Seven strictly correlated electrons in a harmonic dot

In the continuous plane, seven electrons have the angle-averaged density ρ of oscillator orbitals of unit length. By radial nodes and angular momentum, the occupations are 2 in (0, 0), 4 in (0, 1) and 1 in (1, 0). Pairs at distance d repel with w = exp(−d/5)/d. V is the least mean repulsion of any plan, a joint distribution of the 7 positions with density ρ.

Bounds on V are rounded outwards (lower ones down, upper ones up), and percentages come from the printed numbers unless stated otherwise.

A first bound uses only ∫r²ρ = 2·1 + 4·2 + 1·3 = 13. As Σ_{i<j} d² = 7Σ|r_i|² − |Σr_i|², the mean d² of the 21 pairs is at most (1/3)·13 ≈ 4.33, and since w is falling and convex in d², V is at least 21 times w at that d²: V ≥ 6.65.

Upper bounds. The mean number N(r) within r is 1, 2, … at r = 0.593, 0.863, 1.09, 1.31, 1.56, 1.87. Cut ρ into 1400 thin annuli of equal weight, deal them into 200 equally likely configurations, optimize each one's angles and rotate it at random. Placing electrons at N(r) = t, 1 + t, 2 + t, … for 0 < t < 1 gives V ≤ 8.9509, the zigzag t, 2 − t, 2 + t, 4 − t, 4 + t, … gives 8.8873, and annealing the deal gives 8.8661 (8 s).

Lower bounds. Suppose w ≥ g = u(r) + u(r′) + Σ_{l≤L} K_l(r, r′) cos lθ at all radii and mutual angles θ, where each kernel K_l is positive semidefinite. Summed over all pairs and self-pairs, its term is a sum of squared multipole moments, which average at least those of ρ (zero for l > 0). So V ≥ 6∫ρu + ½∬ρρK₀ − ½Σ∫ρK_l(r, r). A semidefinite program finds g in 18 radial splines, and interval arithmetic checks it everywhere, lowering it slightly where needed. Gaps to the best plan are relative to its repulsion:
L | unknowns | V ≥ | gap | time | g at r = r′ = 1.2
0 | 171 | 6.1023 | 31% | 5 s | 0.258
1 | 342 | 8.1491 | 8.1% | 7 s | 0.413 + 0.213 cos θ
2 | 513 | 8.7231 | 1.6% | 7 s | 0.502 + 0.333 cos θ + 0.089 cos 2θ
3 | 684 | 8.8465 | 0.22% | 10 s | 0.551 + 0.405 cos θ + 0.141 cos 2θ + 0.034 cos 3θ
4 | 855 | 8.8532 | 0.15% | 15 s | 0.566 + 0.428 cos θ + 0.159 cos 2θ + 0.047 cos 3θ + 0.007 cos 4θ
6 | 1197 | 8.8539 | 0.14% | 17 s | 0.565 + 0.426 cos θ + 0.158 cos 2θ + 0.045 cos 3θ + 0.006 cos 4θ
Terms of g under 0.0005 in size are left out.

So 8.8539 ≤ V ≤ 8.8661. What follows is uncertified. In the best plan, multipole fluctuations account for 3% of the unrounded gap (l = 0), 23% (l = 1), 7% (l = 2), 10% (l = 4) and 2% (l = 5). The rest is any other l, w − g on the plan's pairs, and discretization.

The bound's derivative approximates the Kantorovich potential v = δV/δρ; a trap −v would balance the repulsion. The last three columns are averages over the best plan, for an electron at r and for the count within r:
r | N(r) | ρ | v − v(2.4) | outward force | distance to nearest neighbour | count's variance
0.26 | 0.20 | 0.93 | 2.76 | 0.62 | 1.1 | 0.16
0.45 | 0.59 | 0.90 | 2.62 | 0.89 | 1.1 | 0.24
0.67 | 1.26 | 0.83 | 2.38 | 1.3 | 1.1 | 0.19
0.84 | 1.90 | 0.77 | 2.14 | 1.6 | 1.1 | 0.43
0.99 | 2.54 | 0.71 | 1.90 | 1.7 | 1.1 | 0.39
1.1 | 3.03 | 0.65 | 1.72 | 1.7 | 1.1 | 0.04
1.3 | 3.93 | 0.54 | 1.38 | 1.6 | 1.2 | 0.46
1.4 | 4.37 | 0.48 | 1.22 | 1.6 | 1.2 | 0.44
1.6 | 5.16 | 0.36 | 0.915 | 1.4 | 1.3 | 0.68
1.8 | 5.81 | 0.25 | 0.641 | 1.3 | 1.3 | 0.16
2.1 | 6.46 | 0.12 | 0.289 | 1.1 | 1.5 | 0.25
2.4 | 6.80 | 0.048 | 0 | 0.88 | 1.8 | 0.16

How closely the rounded series for g follow w at r = r′ = 1.2 (rounded and not yet lowered, they can slightly exceed it):
θ | w | L = 1 | L = 2 | L = 4 | L = 6
15° | 2.998 | 0.619 | 0.901 | 1.154 | 1.148
30° | 1.422 | 0.597 | 0.835 | 1.013 | 1.010
45° | 0.906 | 0.564 | 0.737 | 0.828 | 0.828
60° | 0.656 | 0.520 | 0.624 | 0.650 | 0.651
75° | 0.511 | 0.468 | 0.511 | 0.509 | 0.510
90° | 0.420 | 0.413 | 0.413 | 0.414 | 0.413
105° | 0.359 | 0.358 | 0.339 | 0.354 | 0.353
120° | 0.317 | 0.307 | 0.291 | 0.316 | 0.315
150° | 0.271 | 0.229 | 0.258 | 0.271 | 0.272
180° | 0.258 | 0.200 | 0.258 | 0.257 | 0.258

Each program's dual is a relaxed pair distribution. In any plan 7 + 2⟨Σ_{i<j} cos lθ⟩ is a mean square, but these distributions need to keep it nonnegative only for l ≤ L:
l | L = 1 | L = 2 | L = 4 | L = 6 | plan
1 | 0.4 | 0.2 | 0.04 | 0.05 | 0.04
2 | −29 | 1.6 | 1.9 | 2.0 | 2.3
3 | 26 | −19 | 0.7 | 0.7 | 0.3
4 | 31 | 30 | 1.0 | 1.1 | 3
5 | −15 | 5 | 15 | 17 | 18
6 | −2.2 | 18 | 6 | 9 | 8

Some of the plan's configurations, as radii and angles from the outermost, with their repulsion before rounding:
2.6 at 0°, 1.4 at 179°, 1.3 at 249°, 1.3 at 110°, 0.97 at 318°, 0.96 at 41°, 0.19 at 181°: repulsion 8.87
2.2 at 0°, 1.6 at 177°, 1.4 at 248°, 1.3 at 108°, 0.89 at 313°, 0.85 at 42°, 0.32 at 182°: repulsion 8.94
2.2 at 0°, 1.6 at 144°, 1.6 at 221°, 1.1 at 79°, 1.1 at 286°, 0.67 at 3°, 0.41 at 181°: repulsion 8.87
1.9 at 0°, 1.8 at 176°, 1.5 at 249°, 1.4 at 106°, 0.79 at 309°, 0.74 at 45°, 0.49 at 182°: repulsion 8.90
2.0 at 0°, 1.8 at 150°, 1.7 at 232°, 1.1 at 87°, 0.98 at 292°, 0.60 at 17°, 0.56 at 186°: repulsion 8.81